Electron capture from hydrogen (n = 3) into F⁸⁺ (n = 17)

An electron in ℝ³ has H = −½Δ − 9/r_A − 1/r_B in atomic units, with A and B fixed R apart. In ξ = (r_A+r_B)/R and η = (r_B−r_A)/R, the level 18vσ of FH⁹⁺ has axial angular momentum m = 0, one node in ξ and 16 nodes in η, and 19wσ has one more in η (the names are those of the united atom). How close do their energies E come for 70 ≤ R ≤ 100?

Bounds are rounded outwards (lower ones down, upper ones up). Percentages and the tables' bounds on the gap come from the printed numbers.

A's n = 17 parabolic state with n₁ = 1, n₂ = 15 has E ≈ −0.1401 − 1/R − 119/(3R²) − 1584/R³, and B's n = 3 state with n₂ = 1 has E ≈ −1/18 − 9/R + 324/R³. To order 1/R these uncertified curves meet at 8/(220/2601) = 94.6, and with all their terms at 86.1. Their combinations have 15 + 1 = 16 or 17 nodes in η.

With E = −2p²/R², 2r_Ar_B(H−E) is the sum of X = −∂(ξ²−1)∂ + p²(ξ²−1) − 10Rξ on ξ > 1 and Y = −∂(1−η²)∂ + p²(1−η²) − 8Rη on |η| < 1. Both levels use X's second eigenvalue α, with Y's 17th or 18th β. Those never coincide, so 18vσ and 19wσ can't cross. As α + β grows with p and vanishes at a level, the level is above a trial energy exactly when α + β > 0 there. On Laguerre and Legendre series, X and Y are diagonal plus a sum of squares. Dropping the squares beyond a cut gives exact floors under α and β, and zeroing the coefficients beyond it gives ceilings.
At R = 84.8 and p = 24.2, 18vσ has α ≤ −760 and β ≤ 759, so α + β ≤ −1, and 19wσ has α ≥ −760.2 and β ≥ 761.3, so α + β ≥ 1.1. In Y, 585.6(1−η²) − 678.4η crests at η = −0.58 with the value 782.1, 23.4 above 18vσ's β ≈ 758.7, so the electron has to tunnel from B to A.

At 84.8, cuts at N Laguerre and L Legendre terms give:
N | L | 18vσ | 19wσ | apart by at least | time
3 | 30 | [−0.320, −0.156] | [−0.274, −0.146] | overlap | 20 ms
4 | 33 | [−0.229, −0.162] | [−0.218, −0.153] | overlap | 20 ms
5 | 36 | [−0.201, −0.162] | [−0.180, −0.159] | overlap | 20 ms
5 | 39 | [−0.1651, −0.1630] | [−0.1630, −0.1618] | overlap | 20 ms
5 | 42 | [−0.16366, −0.16336] | [−0.16259, −0.16223] | 0.00077 | 30 ms
6 | 46 | [−0.16340, −0.16339] | [−0.16227, −0.16226] | 0.00112 | 30 ms

From 70 to 100 the two trade places. The last column has each one's probability (uncertified) of being on B's side of the crest in Y's potential.
R | 18vσ | 19wσ | gap ≤ | on B
70 | [−0.185, −0.184] | [−0.173, −0.172] | 0.013 | 0.59, 0.19
82 | [−0.1669, −0.1668] | [−0.1643, −0.1642] | 0.0027 | 0.82, 0.16
84 | [−0.1643, −0.1642] | [−0.1630, −0.1629] | 0.0014 | 0.60, 0.39
84.8 | [−0.163394, −0.163393] | [−0.162262, −0.162261] | 0.00114 | 0.37, 0.62
86 | [−0.1625, −0.1624] | [−0.1611, −0.1610] | 0.0015 | 0.10, 0.88
88 | [−0.1614, −0.1613] | [−0.1587, −0.1586] | 0.0028 | 0.01, 0.97
100 | [−0.157, −0.156] | [−0.146, −0.145] | 0.012 | <0.01, >0.99

A table says nothing between its rows, but the product RE falls as R grows, by the virial theorem. So on a stretch [x, y] the gap is at least (y × 19wσ's floor at y − x × 18vσ's ceiling at x)/y. For instance,
on [93.7, 100], (93.7×0.158 − 100×0.146)/100 ≥ 0.00204;
on [90.1, 93.7], (90.1×0.1603 − 93.7×0.1523)/93.7 ≥ 0.00184;
on [88.1, 90.1], (88.1×0.1612 − 90.1×0.1562)/90.1 ≥ 0.00142;
on [84.88, 85.22], (84.88×0.16331 − 85.22×0.16186)/85.22 ≥ 0.000798;
on [84.54, 84.88], (84.54×0.16364 − 84.88×0.16219)/84.88 ≥ 0.000794;
on [84.15, 84.54], (84.15×0.16406 − 84.54×0.1625)/84.54 ≥ 0.000803;
on [73.5, 78.7], (73.5×0.1797 − 78.7×0.1666)/78.7 ≥ 0.00122;
on [70, 73.5], (70×0.1846 − 73.5×0.1703)/73.5 ≥ 0.00550.
16 stretches prove a gap of at least 0.000700, 32 stretches (1.2 s) prove 0.00105, and 59 stretches (2.3 s) prove 0.00111. So the least gap is in [0.00111, 0.00114], which fixes it to 2.7%; its top end is 2.1% of hydrogen's n = 3 binding energy.

The slopes of the two series differ by 8/R² − 79.3/R³ − 5724/R⁴ = 0.000872 at R = 84.8. With that, Landau–Zener theory (no bound) gives even odds of capture in one passage at the radial speed π(0.00114)²/(2 ln 2 × 0.000872) = 0.0034.